How much do the electrons of Cf⁴⁶⁺ repel?

Cf⁴⁶⁺ (tellurium-like californium) has 52 electrons and a fixed nucleus, with H = Σᵢ(−½∇ᵢ² − 98/rᵢ) + W (continuum, nonrelativistic, atomic units), where W sums 1/rᵢⱼ over 1326 pairs. Bound ⟨W⟩ and ⟨Σ1/rᵢ⟩ in an exact ground state, of energy E.

Bounds are rounded outwards (lower ones down, upper ones up). The gap and percentages come from the printed numbers.

The Hartree–Fock determinant [Kr] 4d¹⁰ 4f⁶ ⁷F gives E ≤ −28510. So for any number t, a lower bound L on H + tW gives, in the ground state, t⟨W⟩ ≥ L − E ≥ L + 28510. Smearing the 52 electrons to Gaussians of width s lowers their repulsion, and their difference from a screening charge (charges q shaped like exp(−r²/a²)) has a positive Coulomb energy. Dropping that square gives Onsager's inequality W ≥ Σᵢu(rᵢ) − D, with u(r) = maxₛ[Σq erf(r/√(a² + s²))/r − 1/(√(2π)s)] and D = ΣΣqq′/√(π(a² + a′²)). That leaves independent electrons, whose lowest levels we add up. At t = 0, (q, a) = (1.7, 0.015), (5.3, 0.041), (15.9, 0.1), (29.1, 0.26) gives D ≤ 6822.11 (the unrounded sum of self-energies near 76.9, 273, 1009, 1299 and cross terms near 233, 302, 214, 880, 661, 1874). At a few radii, with one term for each Gaussian and the smeared electron's self-energy last, adding the terms as rounded:

r | best s | u(r) | screened charge 98 − ru
0.01 | 0.011 | 94 + 138 + 178 + 126 − 36 = 500 | 93.0
0.02 | 0.013 | 72 + 130 + 176 + 126 − 31 = 473 | 88.5
0.05 | 0.022 | 33.7 + 92.4 + 162.2 + 124.3 − 18.1 = 394.5 | 78.3
0.1 | 0.035 | 17.0 + 52.5 + 130.1 + 119.4 − 11.4 = 307.6 | 67.2
0.2 | 0.063 | 8.5 + 26.5 + 78.2 + 103.2 − 6.3 = 210.1 | 56.0
0.5 | 0.17 | 3.40 + 10.60 + 31.79 + 56.87 − 2.35 = 100.31 | 47.8

Lower bounds on the filled levels of −½∇² − 98/r + u are 1s² −4317.57, 2s² −826.11, 2p⁶ −805.43, 3s² −268.35, 3p⁶ −257.86, 3d¹⁰ −237.83, 4s² −117.46, 4p⁶ −112.44, 4d¹⁰ −103.07, 4f⁶ −90.62, so E ≥ −22066.08 − 6822.11 ≥ −28889. That gap, 379 or 1.3% of the upper bound's size, gets divided by t, so t can't be small, while a large t distorts the atom.

The ground state's kinetic energy is |E| (virial theorem), so rescaling it gives the sharper 2|E| − t⟨W⟩ ≤ 2√(|E||L|). As |E| − √(|E||L|) grows with |E| here, 28510 may stand for |E|. The table shows both versions.

t | L | ⟨W⟩, plain | ⟨W⟩, rescaled
−1 | −36015 | ≤ 7505 | ≤ 7068
−0.95 | −35622 | ≤ 7487 | ≤ 7070
−0.7 | −33710 | ≤ 7429 | ≤ 7118
−0.5 | −32252 | ≤ 7484 | ≤ 7254
−0.3 | −30857 | ≤ 7824 | ≤ 7669
−0.15 | −29854 | ≤ 8960 | ≤ 8857
0.15 | −27961 | ≥ 3660 | ≥ 3677
0.3 | −27074 | ≥ 4786 | ≥ 4848
0.5 | −25954 | ≥ 5112 | ≥ 5232
0.7 | −24921 | ≥ 5127 | ≥ 5299
1 | −23546 | ≥ 4964 | ≥ 5201
1.5 | −21771 | ≥ 4492 | ≥ 4795

At t = −1, the repulsion is gone, and L = −98²(2/2 + 8/8 + 18/18 + 24/32). Hence ⟨W⟩ ≤ 2(28510 − √(28510 × 36015))/(−1) ≤ 7068.

At t = 0.7, with u and D multiplied by 1.7, (q, a) = (2, 0.016), (7.6, 0.05), (18.4, 0.14), (22.9, 0.43) gives 1.7D ≤ 9043.73 (the unrounded sum of self-energies near 170, 783, 1640, 827 and cross terms near 555, 501, 204, 1804, 771, 1787) and, per electron, the lower bounds 1s² −4073.29, 2s² −648.13, 2p⁶ −616.32, 3s² −148.61, 3p⁶ −134.45, 3d¹⁰ −107.46, 4s² −37.56, 4p⁶ −32.10, 4d¹⁰ −22.29, 5s² −12.36, 5p⁴ −10.66, so H + tW ≥ −15877.26 − 9043.73 ≥ −24921. Hence ⟨W⟩ ≥ 2(28510 − √(28510 × 24921))/0.7 ≥ 5299.

So 5299 ≤ ⟨W⟩ ≤ 7068, around the determinant's 6606. The width is 27% of that value and 4.7 times the energy gap, and rescaling removed 23% of the plain interval. The virial theorem also gives 98⟨Σ1/rᵢ⟩ = ⟨W⟩ + 2|E|, so ⟨Σ1/rᵢ⟩ is between (5299 + 57020)/98 ≥ 635 and (7068 + 57778)/98 ≤ 662. The determinant has 2 × 97.4 + 2 × 23.2 + 6 × 23.2 + 2 × 9.3 + 6 × 9.2 + 10 × 9.2 + 2 × 4.5 + 6 × 4.4 + 10 × 4.3 + 6 × 4.1 ≈ 649, subshell by subshell. The ratio of repulsion to nuclear attraction, ⟨W⟩/(⟨W⟩ + 2|E|), lies between 0.084 and 0.111.